A bulk donor with Rashba coupling

In effective atomic units, H = ½p² + 0.2(σ_xp_y − σ_yp_x) − 1/r, with Pauli matrices σ. Enclose E, the lowest level with J_z = L_z + σ_z/2 = 5/2 and even parity in z, in the 3D continuum.

Bounds are rounded outwards (lower ones down, upper ones up). Gaps and percentages come from the printed numbers.

Without the attraction, H₀ has the lowest band ½p² − √((0.2p_y)² + (0.2p_x)²). Its minimum is at |p| = 0.2, where the energy is E₀ = −0.2²/2 = −0.02.

Absorbing the coupling into a matrix gauge field costs at most (0.04 + 0.04)/2, so the diamagnetic inequality gives E ≥ −0.5 − 0.04 = −0.54. Giving 0.31p² to the attraction puts its lowest level in this sector, n = 3, at −(1/18)/0.62. Then the band of H₀ − 0.31p² starts at −0.2²/0.76 = −1/19. Together, E ≥ −0.14224. From above, the trial function r² e^(−λr) with nℓ, m, spin = 3d, 2, ↑ has ⟨H⟩ = 0.5λ² − (1/3)λ, and λ = 0.33 gives E ≤ −0.05555.

To prove E ≥ ε, show that H − ε has no negative eigenvalue. For a share t of the kinetic energy, write H − ε = [t(p² + λ²)/2 − 1/r] + W. The bracket is diagonal in the Sturmians, which are Coulomb functions with the common exponent λ and ⟨1/r⟩ = 1. Its entries are tλn − 1, with n = radial nodes + ℓ + 1, so only the first few are negative. If W ≥ 0, then W ≥ WP(PWP)⁻¹PW for any projector P (Aronszajn), and with P on a few Sturmians that leaves a finite matrix. For one function φ, with w = ⟨s, Wφ⟩ on each Sturmian s, the determinant changes sign, so that one negative eigenvalue is lifted, if ⟨φ, Wφ⟩ + Σw²/(tλn − 1) < 0. Sturmians left out of a table have w = 0.

Take t = 0.581, λ = 0.5 and ε = −0.1208. Then the band of H₀ − 0.2905p² starts at −0.2²/0.838 = −20/419. That is at least ε + tλ²/2 = −0.048175, so W ≥ 0. For the single Sturmian φ with nℓ, m, spin = 3d, 2, ↑,
  Wφ = [0.6285/r − 0.0042 + 0.2(σ_xp_y − σ_yp_x)]φ.
The table has each operator's element between s and φ at λ = 1. By scaling, w is their sum with the weights −0.0042/0.5 = −0.0084 and 0.2, plus 0.6285 for s = φ.
s (nℓ, m, spin) | overlap | σ_xp_y − σ_yp_x | w | tλn − 1 | w²/(tλn − 1)
3d, 2, ↑ | 3 | 0 | 0.6033 | −0.1285 | −2.832
4d, 2, ↑ | −√6/2 | 0 | 0.01029 | 0.162 | 6.5e-4
4f, 3, ↓ | 0 | −3 | −0.6000 | 0.162 | 2.222
The last column and ⟨φ, Wφ⟩ = 0.6033 add up to −0.0061 < 0. That lifts the bracket's only negative entry, so E ≥ −0.1208.

A mixture φ = Σ c·s does better, at t = 0.55, λ = 0.5 and ε = −0.114. Then the band of H₀ − 0.275p² starts at −0.2²/0.9 = −2/45. That covers ε + tλ²/2 = −0.04525. With ⟨X⟩ for ⟨s, Xφ⟩ at λ = 0.5,
  w = ⟨s, Wφ⟩ = 0.225·n·c − 0.011⟨1⟩ + 0.2⟨σ_xp_y − σ_yp_x⟩.
s (nℓ, m, spin) | c | ⟨1⟩ | ⟨σ_xp_y − σ_yp_x⟩ | w | tλn − 1 | w²/(tλn − 1)
3d, 2, ↑ | 8 | 48.000 | −15.000 | 1.8720 | −0.175 | −20.025
4d, 2, ↑ | 0 | −19.596 | 0 | 0.21556 | 0.1 | 0.46466
4f, 3, ↓ | 5 | 40.000 | −24.000 | −0.74000 | 0.1 | 5.4760
5d, 2, ↑ | 0 | 0 | 3.2733 | 0.65466 | 0.375 | 1.1429
5f, 3, ↓ | 0 | −14.142 | 0 | 0.15556 | 0.375 | 0.0645
5g, 2, ↑ | 0 | 0 | −3.7796 | −0.75592 | 0.375 | 1.5238
Here Σ cw = 11.28 and the last column sums to −11.35. Their total is negative, so E ≥ −0.114.

Now P takes all Sturmians with n ≤ N. The upper bound is Rayleigh–Ritz's in the same shells, with its own λ, and both are checked in interval arithmetic.
N | functions | λ | t | lower | upper | gap/binding | seconds, given λ
3 | 1 | 0.5 | 0.581 | −0.1207 | −0.055 | 0.71 | 0.01
4 | 3 | 0.5 | 0.55 | −0.1138 | −0.1102 | 0.039 | 0.008
5 | 6 | 0.45 | 0.606 | −0.11237 | −0.11171 | 0.0072 | 0.009
7 | 15 | 0.45 | 0.606 | −0.1121934 | −0.1121870 | 6.9e-5 | 0.01
9 | 28 | 0.45 | 0.606 | −0.112191838 | −0.112191794 | 4.8e-7 | 0.01
The binding energy obeys 0.092191794 ≤ E₀ − E ≤ 0.092191838, and relative gaps use its lower end. The earlier lower bounds fall short of the best upper one by 464% (diamagnetic inequality), 33% (shared kinetic energy), 9.3% (one-function projection) and 2.0% (mixture).

Perturbation theory from −1/18 adds −0.12 (ℓ = 3) at second order. Its total, −0.1756, is below the best lower bound by 69% of the binding energy.

Keeping only the lowest angular momenta, at N = 7 and the same λ, with t searched afresh:
max ℓ | its weight in ψ at N = 9 (uncertified) | lower | upper
2 | 0.5973 | −0.1221 | −0.055
3 | 0.3889 | −0.1133 | −0.1111
4 | 0.0110 | −0.11231 | −0.11191
5 | 0.0026 | −0.1122007 | −0.112176

The best Ritz function's moments (uncertified), with the first trial's in brackets, are ⟨1/r⟩ ≈ 0.141 (0.110), ⟨r⟩ ≈ 8.10 (10.6), ⟨σ_xp_y − σ_yp_x⟩ ≈ −0.417 (0) and ⟨σ_z⟩ ≈ 0.217 (1.00).

Other levels, bounded the same way:
sector | level | lower | upper | level − E ≥ | ≤
J_z = 1/2, even in z | 1 | −0.538587 | −0.538566 | −0.426396 | −0.426374
J_z = 3/2, even in z | 1 | −0.181822 | −0.181821 | −0.069631 | −0.069629
J_z = 1/2, odd in z | 1 | −0.159253 | −0.159251 | −0.047062 | −0.047059

Varying a factor on the coupling:
factor | E₀ | binding at least | at most
0.3 | −0.0018 | 0.062455 | 0.062462
0.7 | −0.0098 | 0.079131 | 0.079132
1 | −0.02 | 0.092191 | 0.092192
1.4 | −0.0392 | 0.109325 | 0.109327